A sum of squares for a cluster–Ising model on an infinite chain with second-neighbour bonds

Each site has a spin ½ with Pauli matrices X, Y, Z, and a string is a product of these. H is the sum of h over all shifts of the site numbers. Enclose the ground-state energy per site, e₀, for
  (a) h = −3Z₁Z₂X₃Z₄Z₅ − 2X₁X₂ − 2X₁X₃
  (b) h = −2Z₁Z₂X₃Z₄Z₅ + X₁X₂ + X₁X₃
  (c) h = −3Z₁Z₂X₃Z₄Z₅ − Z₁Z₂ − 2Z₁Z₃

Bounds are rounded outwards (lower ones down, upper ones up). Unless stated otherwise, percentages come from the rounded numbers as printed.

(a) Giving each term its own lowest eigenvalue, e₀ ≥ −7. The aim is to write the energy as a constant plus squares A†A, whose means cannot be negative. H is unchanged by shifts. Average the ground state over them, and write ≃ between operators that then have equal means. In A†A, two strings with real coefficients leave a cross term only if they commute, and a relative factor i reverses that. Take
  A₁ = 9Z₁Z₂X₃Z₄Z₅ − 3X₄X₅ − 4iZ₁Z₂Y₄Z₅ − 5Z₁Y₃Y₄Z₆ − 4iZ₁Z₂X₃Y₄Z₅X₆
    A₁†A₁ = 147 + 54Z₁Z₂X₃Y₄Y₅ − 72X₃X₄ − 90Z₂Z₃X₄Z₅Z₆ − 72X₄X₆ + 32X₃X₆ ≃ 147 + 54Z₁Z₂X₃Y₄Y₅ − 72X₁X₂ − 90Z₁Z₂X₃Z₄Z₅ − 72X₁X₃ + 32X₁X₄
  A₂ = 7 − 9Z₁Z₂X₃Z₄Z₅ − 3X₄X₅ + 3iZ₁Z₂Y₄Z₅ + 4iZ₁Z₂Z₄Y₅
    A₂†A₂ = 164 − 126Z₁Z₂X₃Z₄Z₅ − 18X₄X₅ − 54Z₁Z₂X₃Y₄Y₅ − 54X₃X₄ − 72X₃X₅ ≃ 164 − 126Z₁Z₂X₃Z₄Z₅ − 72X₁X₂ − 54Z₁Z₂X₃Y₄Y₅ − 72X₁X₃
Let W = A₁†A₁ + A₂†A₂, and compare it with the energy term by term:
operator | coefficient in W | in 72h
Z₁Z₂X₃Z₄Z₅ | −90 − 126 = −216 | −216
X₁X₂ | −72 − 72 = −144 | −144
X₁X₃ | −72 − 72 = −144 | −144
Z₁Z₂X₃Y₄Y₅ | 54 − 54 = 0 | 0
X₁X₄ | 32 | 0
1 | 147 + 164 = 311 | 0
So 72h ≃ W − 311 − 32X₁X₄. As ⟨W⟩ ≥ 0 and no string's mean exceeds 1 in size, e₀ ≥ (−311 − 32)/72 = −343/72 ≥ −4.7639.

For an upper bound, take the uniform mixture with X₁X₂ = X₁X₃ = 1, repeated every two sites. Only products of the fixed strings have nonzero means, so ⟨Z₁Z₂X₃Z₄Z₅⟩ = ⟨Z₂Z₃X₄Z₅Z₆⟩ = 0, ⟨X₂X₃⟩ = ⟨X₂X₄⟩ = 1. The terms of h and of its shift by 1 give e₀ ≤ [−2 − 2 − 2 − 2]/2 = −4.

Hence −4.7639 ≤ e₀ ≤ −4, a gap of 19% of the trial energy's depth below the spectrum's mean (at 0). A ring of 12 sites gives −4.254 (uncertified). Of the unrounded lower bound's slack in that ring, in shares rounded to add up, the squares in turn hold 50%, 43%, and the leftover terms 7%.

(b) Term by term, e₀ ≥ −4. Average as before. Take
  A₁ = 7 − 7Z₂Z₃X₄Z₅Z₆ + 6X₄X₆ − 3iZ₂Z₃Y₅Z₆ + 3iZ₁Z₂X₃Y₄Z₅X₆
    A₁†A₁ = 152 − 98Z₂Z₃X₄Z₅Z₆ + 84X₄X₆ + 42X₄X₅ − 42Z₁Y₃Z₄Y₆ − 36Z₂Z₃X₄Y₅Y₆ − 36Z₁Z₂X₃Z₄Z₅ ≃ 152 − 134Z₁Z₂X₃Z₄Z₅ + 84X₁X₃ + 42X₁X₂ − 42Z₁Y₃Z₄Y₆ − 36Z₁Z₂X₃Y₄Y₅
  A₂ = 8 − 7Z₁Z₂X₃Z₄Z₅ + 2X₃X₄ + 3X₃X₅ + X₄X₅ − iZ₂Z₃Z₅Y₆
    A₂†A₂ = 128 − 112Z₁Z₂X₃Z₄Z₅ + 38X₃X₄ + 52X₃X₅ + 28X₄X₅ + 14Z₁Z₂X₃Y₄Y₅ + 14Z₁Y₃Z₄Y₆ − 4Z₂Y₃X₄Z₅Y₆ − 2Z₂Z₃X₄Y₅Y₆ ≃ 128 − 112Z₁Z₂X₃Z₄Z₅ + 66X₁X₂ + 52X₁X₃ + 12Z₁Z₂X₃Y₄Y₅ + 14Z₁Y₃Z₄Y₆ − 4Z₁Y₂X₃Z₄Y₅
Let W = A₁†A₁ + 3A₂†A₂:
operator | in W | in 240h
Z₁Z₂X₃Z₄Z₅ | −134 + 3·(−112) = −470 | −480
X₁X₂ | 42 + 3·66 = 240 | 240
X₁X₃ | 84 + 3·52 = 240 | 240
Z₁Y₃Z₄Y₆ | −42 + 3·14 = 0 | 0
Z₁Z₂X₃Y₄Y₅ | −36 + 3·12 = 0 | 0
Z₁Y₂X₃Z₄Y₅ | 3·(−4) = −12 | 0
1 | 152 + 3·128 = 536 | 0
So 240h ≃ W − 536 − 10Z₁Z₂X₃Z₄Z₅ + 12Z₁Y₂X₃Z₄Y₅. Thus e₀ ≥ (−536 − 10 − 12)/240 = −2.325.

For an upper bound, take the uniform mixture with Z₁Z₂X₃Z₄Z₅ = Z₂Z₃X₄Z₅Z₆ = 1, repeated every two sites. Then ⟨X₁X₂⟩ = ⟨X₁X₃⟩ = ⟨X₂X₃⟩ = ⟨X₂X₄⟩ = 0. The terms of h and of its shift by 1 give e₀ ≤ [−2 − 2]/2 = −2.

Hence −2.325 ≤ e₀ ≤ −2, a gap of 16% of the trial energy's depth below the spectrum's mean (at 0). A ring of 12 sites gives −2.092. The squares hold 22%, 57%, and the leftover terms 21%.

(c) Term by term, e₀ ≥ −6. Average as before. Take
  A₁ = 6Z₁Z₂X₃Z₄Z₅ − 3Z₂Z₃X₄Z₅Z₆ − 2Z₂Z₄ + iZ₁Y₃Z₄Z₅ + 3iZ₂Y₃Z₄Z₅
    A₁†A₁ = 59 − 36Z₁Y₃Y₄Z₆ − 24Z₁X₃Z₅ − 12Z₂Z₃ − 36Z₁Z₃ + 6Z₁Z₂ ≃ 59 − 36Z₁Y₃Y₄Z₆ − 24Z₁X₃Z₅ − 6Z₁Z₂ − 36Z₁Z₃
  A₂ = 2Z₂ − 5Z₄ + 2Z₃ + 3iZ₂Z₃Y₄Z₅Z₆ + Z₁Z₂X₃Z₅
    A₂†A₂ = 43 − 20Z₂Z₄ + 8Z₂Z₃ + 4Z₁X₃Z₅ − 20Z₃Z₄ − 30Z₂Z₃X₄Z₅Z₆ − 10Z₁Z₂X₃Z₄Z₅ + 6Z₁Y₃Y₄Z₆ ≃ 43 − 20Z₁Z₃ − 12Z₁Z₂ + 4Z₁X₃Z₅ − 40Z₁Z₂X₃Z₄Z₅ + 6Z₁Y₃Y₄Z₆
Let W = A₁†A₁ + 6A₂†A₂:
operator | in W | in 80h
Z₁Z₂X₃Z₄Z₅ | 6·(−40) = −240 | −240
Z₁Z₂ | −6 + 6·(−12) = −78 | −80
Z₁Z₃ | −36 + 6·(−20) = −156 | −160
Z₁Y₃Y₄Z₆ | −36 + 6·6 = 0 | 0
Z₁X₃Z₅ | −24 + 6·4 = 0 | 0
1 | 59 + 6·43 = 317 | 0
So 80h ≃ W − 317 − 2Z₁Z₂ − 4Z₁Z₃. Thus e₀ ≥ (−317 − 2 − 4)/80 = −4.0375.

For an upper bound, take the state (unnormalized, with Z = 1 on ↑), repeated every two sites:
  |↑↓⟩ + |↓↑⟩ + 7|↓↓⟩ on sites 2 and 3, with ⟨Z₂⟩ = ⟨Z₃⟩ = −49/51, ⟨X₂Z₃⟩ = ⟨Z₂X₃⟩ = −14/51, ⟨Z₂Z₃⟩ = 47/51
A term's mean is the product of its parts' means in the blocks. The terms of h and of its shift by 1 give e₀ ≤ [−3·(−49/51)·(−14/51)·(47/51) − (−49/51)·(−49/51) − 2·(−49/51)·(−49/51) − 3·(47/51)·(−14/51)·(−49/51) − 47/51 − 2·(−49/51)·(−49/51)]/2 ≤ −3.4977.

Hence −4.0375 ≤ e₀ ≤ −3.4977, a gap of 15% of the trial energy's depth below the spectrum's mean (at 0). A ring of 12 sites gives −3.777. The squares hold 40%, 52%, and the leftover terms 8%.